Random springs in a harmonic face-centred cubic lattice: the zero-point energy

Atoms of mass 1 on the infinite face-centred cubic lattice have one displacement x each. A site has 12 neighbours. A bond costs ½K(x_i − x_j)², with K = 1. Independently, with probability 1/2, each bond has its stiffness multiplied by 3.
Bound the quantum ground-state energy per atom, e, with ħ = 1.

Bounds and ranges, including those in percent, are rounded outwards (lower ends down, upper ends up). Gaps and other percentages come from the printed bounds.

Let ξ = 1 or 3 be the factor on a bond's stiffness, so that ξ_k = ⟨ξᵏ⟩ = 2, 5, 14, 41. With D the force-constant matrix in mass-weighted coordinates, e = ½ tr √D per atom. This is 1.70660 to 1.70663 if every ξ = 1, and 2.95592 to 2.95597 if every ξ = 3. It is jointly concave in the ξ's and, as a trace norm, jointly convex in their square roots. By Jensen's inequality, the uniform crystal with ξ = 2 gives e ≤ 2.4136, and that with ξ = 1.866 ≤ ⟨√ξ⟩² gives e ≥ 2.3312. The latter is also the energy of two pure domains, up to rounding.

At most μ₀ = 1 mode per atom can have ω > 0. The moments μ_k = tr Dᵏ per atom are sums over closed walks on the springs. Staying on one has the weight K(1/m_i + 1/m_j), and stepping to another at the same atom ±K/m. Using one bond j times brings a factor ξ_j:
μ₁ = 12ξ₁ = 24
μ₂ = 24ξ₂ + 132ξ₁² = 648
μ₃ = 48ξ₃ + 792ξ₁ξ₂ + 1272ξ₁³ = 18768
μ₄ = 96ξ₄ + 2112ξ₁ξ₃ + 1188ξ₂² + 15720ξ₁²ξ₂ + 10224ξ₁⁴ = 570756

Now 2e sums ω over the modes, and μ_k sums ω²ᵏ. By Hölder's inequality, e ≤ ½√(μ₀μ₁) ≤ 2.4495 and e ≥ ½√(μ₁³/μ₂) ≥ 2.3094. Polynomials that are nonnegative for ω ≥ 0 and have no odd power beyond ω, summed over the modes, do better:
(ω − 4)²(ω − 6)²(ω² + 20ω + 124) = ω⁶ − 128ω⁴ + 9328ω² − 48000ω + 71424 ≥ 0, so 96000e ≤ 71424μ₀ + 9328μ₁ − 128μ₂ + μ₃, or e ≤ 2.4075.
ω(ω − 4)²(ω − 6)²(31ω³ + 620ω² + 4444ω + 12000) = 31ω⁸ − 3368ω⁶ + 137968ω⁴ − 3200256ω² + 6912000ω ≥ 0, so 13824000e ≥ 3200256μ₁ − 137968μ₂ + 3368μ₃ − 31μ₄, or e ≥ 2.3813.

Such polynomials with n double roots need the moments up to μ_2n, and the best roots are Gauss nodes. The moments are exact, from an expansion in the fluctuations of ξ with the listed number of terms.
n | μ_2n/μ_(2n−1) | terms | e ≥ | e ≤ | gap/upper bound | seconds from n − 1 to n
2 | 30.4 | 877 | 2.3851 | 2.4064 | 0.89% | 0.008
3 | 32.4 | 21217 | 2.3959 | 2.4023 | 0.27% | 0.08
4 | 33.8 | 496810 | 2.39889 | 2.40136 | 0.10% | 3
In all, 2.39889 ≤ e ≤ 2.40136.

The random mixture lies 2.8% to 3.1% above two pure domains. At other probabilities, with n = 3:
probability | μ₁ | μ₂ | e ≥ | e ≤ | excess over domains
0.1 | 14.4 | 233.28 | 1.8563 | 1.8620 | 1.3% to 1.7%
0.25 | 18 | 369 | 2.0712 | 2.0777 | 2.5% to 3.0%
0.75 | 30 | 993 | 2.6871 | 2.6928 | 1.6% to 1.9%
0.9 | 33.6 | 1231.68 | 2.8489 | 2.8541 | 0.6% to 0.9%